Weighted clusters for a compass-type model on the J₁–J₂ square lattice, K = (1, 0.6)

Spins 1/2 with Pauli matrices σ = (X, Y, Z) sit on the infinite J₁–J₂ square lattice. Its 2D cell has two sites (A1, A2), and A2(1,0) is A2 shifted by (1,0) cells. Each cell's eight bonds form two symmetry classes:
class 1, K₁ = 1: x-bonds A1–A2, A1–A2(1,0), A1–A2(0,1), A1–A2(1,1) (first neighbours, making a connected net)
class 2, K₂ = 0.6: y-bonds A1–A1(1,0), A2–A2(0,1); z-bonds A1–A1(0,1), A2–A2(1,0) (second neighbours, making separate nets)
H = Σ K σᵞᵢσᵞⱼ counts each bond once. Here γ is the bond's own axis. Bound the ground-state energy per site, e.

Bounds are rounded outwards (lower ones down, upper ones up), and a tiny safety margin can shift even round values. Gaps and percentages come from the printed numbers.

Let k₁, k₂ be the means of ⟨σᵞσᵞ⟩ over each class. Then e = 2k₁ + 1.2 k₂. A symmetry that permutes the bonds' axes permutes X, Y and Z with them, by a rotation that includes time reversal if the permutation is odd. A site's half of its bonds splits by axis into anticommuting sums, with norms (2, 0.6, 0.6) at A1. Their squares add, so e ≥ −√(2² + 0.6² + 0.6²) ≥ −2.1726.

Any state bounds e from above. These repeat a unit along the given cell vectors, perhaps with commuting or disjoint gates on top, so that interval arithmetic can evaluate them on the infinite lattice.
optimized unit | repeated by | e ≤
two unentangled spins | (1,0) (0,1) | −2 + 10⁻⁶
two spins with 8 commuting gates exp(−iθSᶻSᶻ), one a bond, in local axes | (1,0) (0,1) | −2.0446
one 16-site cluster | (2,2) (2,−2) | −2.0253
one 16-site cluster joined by four 4-site gates | (3,−2) (1,2) | −2.0357

For Anderson's cluster bound, spread one cell's total couplings, 4 for k₁ and 2.4 for k₂, over the matching terms in a cluster, to make an operator W. Averaged over its symmetry copies, ⟨W⟩ = 2e in the ground state, so e ≥ λ/2 for its lowest eigenvalue λ. The weights can be tuned, and other terms added with weights that cancel over equivalent places, since neither changes that average. These are six of 50 clusters tried with tuned weights, each the best trade-off of bound and simplicity in its size range, except IV, picked as a weaker contrast:
I, a class-2 bond with three of its twelve neighbours: A1, A1(1,0), A2(1,0), A2(1,1), A1(0,−1)
II, A1 with six of its eight neighbours: A1, A2, A2(1,1), A2(1,0), A2(0,1), A1(−1,0), A1(0,−1)
III, A1 with its eight neighbours: A1, A2, A2(1,0), A2(0,1), A2(1,1), A1(1,0), A1(−1,0), A1(0,1), A1(0,−1)
IV, A1 with four of its eight neighbours and four further sites: A1, A2, A2(1,0), A2(0,1), A2(1,1), A1(1,1), A1(1,−1), A1(−1,1), A1(−1,−1)
V, a class-1 bond with eight of its ten neighbours: A1, A2, A1(−1,0), A1(0,−1), A2(1,0), A2(0,1), A1(1,0), A1(0,1), A2(−1,0), A2(0,−1)
VI, a class-1 bond with its ten neighbours: A1, A2, A1(−1,−1), A2(1,1), A1(−1,0), A1(0,−1), A2(1,0), A2(0,1), A1(1,0), A1(0,1), A2(−1,0), A2(0,−1)

The table has certified lower bounds on e, with the number of free weights in brackets. The gap is from a row's best bound to the best trial state's energy, relative to that energy's magnitude, 2.0446.
cluster | sites | bonds by class | equal weights | tuned weights | added pair terms | added four-site terms | gap | seconds
I | 5 | 5+3 | −2.1637 | −2.1504 (6) | −2.1099 (21) | −2.1066 (51) | 3.0% | 0.1
II | 7 | 8+6 | −2.1130 | −2.0958 (6) | −2.0958 (25) | not run | 2.5% | 0.1
III | 9 | 12+8 | −2.0916 | −2.0683 (2) | −2.0520 (9) | −2.0515 (79) | 0.34% | 3
IV | 9 | 8+4 | −2.1726 | −2.1726 (1) | −2.0921 (5) | −2.0920 (7) | 2.3% | 0.4
V | 10 | 11+8 | −2.1044 | −2.0537 (4) | −2.0525 (24) | not run | 0.39% | 2
VI | 12 | 17+12 | −2.0821 | −2.0514 (7) | −2.0496 (39) | not run | 0.24% | 9
On VI, tuned weights close 82% of the gap from −2.0821 and added pair terms 4.8%.

Number the sites of V from 1 to 10. Each row's terms share its weight evenly.
for | terms | equal weight | mean in a ground state of that W | tuned weight
k₁ | 1–2 | 4/11 | −0.882 | 1.9
k₁ | 1–5, 1–6, 2–3, 2–4 | 16/11 | −0.927 | 3.3
k₁ | 3–6, 4–5 | 8/11 | −0.978 | −1.2
k₁ | 3–9, 4–10, 5–7, 6–8 | 16/11 | −0.967 | 0
k₂ | 1–3, 1–4, 2–5, 2–6 | 1.2 | −0.145 | 1.2
k₂ | 1–7, 1–8, 2–9, 2–10 | 1.2 | −0.207 | 1.2
Equal weights let k₁ be −0.978 on 3–6 but −0.882 on the equivalent 1–2. Tuning gives these two terms the weights −0.60 and 1.9, and both means become −0.968 in a mixture of the tuned W's lowest states. With these rounded weights, interval Cholesky factorization proves W ≥ −4.1085, so e ≥ −2.0543. The table's −2.0537 comes from a separate certificate, with the weights tuned to seven decimals.

That optimum still tells apart operators that the lattice makes equivalent. Added terms equalize the set below, the best of up to four tried, using two of the 20 further free weights.
added terms | mean beforehand | weight
X₁X₉, X₁X₁₀, X₂X₇, X₂X₈ | −0.961 | 1.3044
X₃X₅, X₄X₆ | −0.973 | −0.4976
X₃X₁₀, X₄X₉, X₆X₇, X₅X₈ | −0.967 | −0.8068
The six earlier weights are now 1.6844, 2.5905, −0.1027, −0.1722, 1.1985, 1.2015. With this rounding, W ≥ −4.1050, so e ≥ −2.0525, a gain of 0.0018.

The best lower bound is the table's entry for VI with added pair terms, whose certificate isn't printed. So −2.0496 ≤ e ≤ −2.0446, which is 0.0446 to 0.0496 below the unentangled state's −2. Diagonalizing 16 sites with periods (2,2) (2,−2) gives an uncertified −2.0455.
uncertified mean | optimum of cluster VI | best trial state | difference × coefficient in e
k₁ | −0.9726 | −0.9781 | −0.0110
k₂ | −0.0870 | −0.0737 | 0.0160
The last column adds up to 0.0050, which is cluster VI's gap.

Retuning cluster V, without added terms, at other values of K₂ gives these bounds, beside its uncertified means:
K₂ | e ≥ | k₁ | k₂
0 | −2.0001 | −1.00 | 0.00
0.2 | −2.0053 | −1.00 | −0.03
0.4 | −2.0224 | −0.99 | −0.06
0.8 | −2.1030 | −0.93 | −0.15
1 | −2.1757 | −0.87 | −0.22
1.4 | −2.4188 | −0.65 | −0.40
Used as a trial state at another K₂, the original ground state has energy e + (2k₂)(K₂ − 0.6), which can't be below that row's bound. Since e ≤ −2.0446, K₂ = 0.8 gives k₂ ≥ (−2.1030 + 2.0446)/0.4 ≥ −0.146 and K₂ = 0.4 gives k₂ ≤ (−2.0224 + 2.0446)/(−0.4) ≤ −0.055.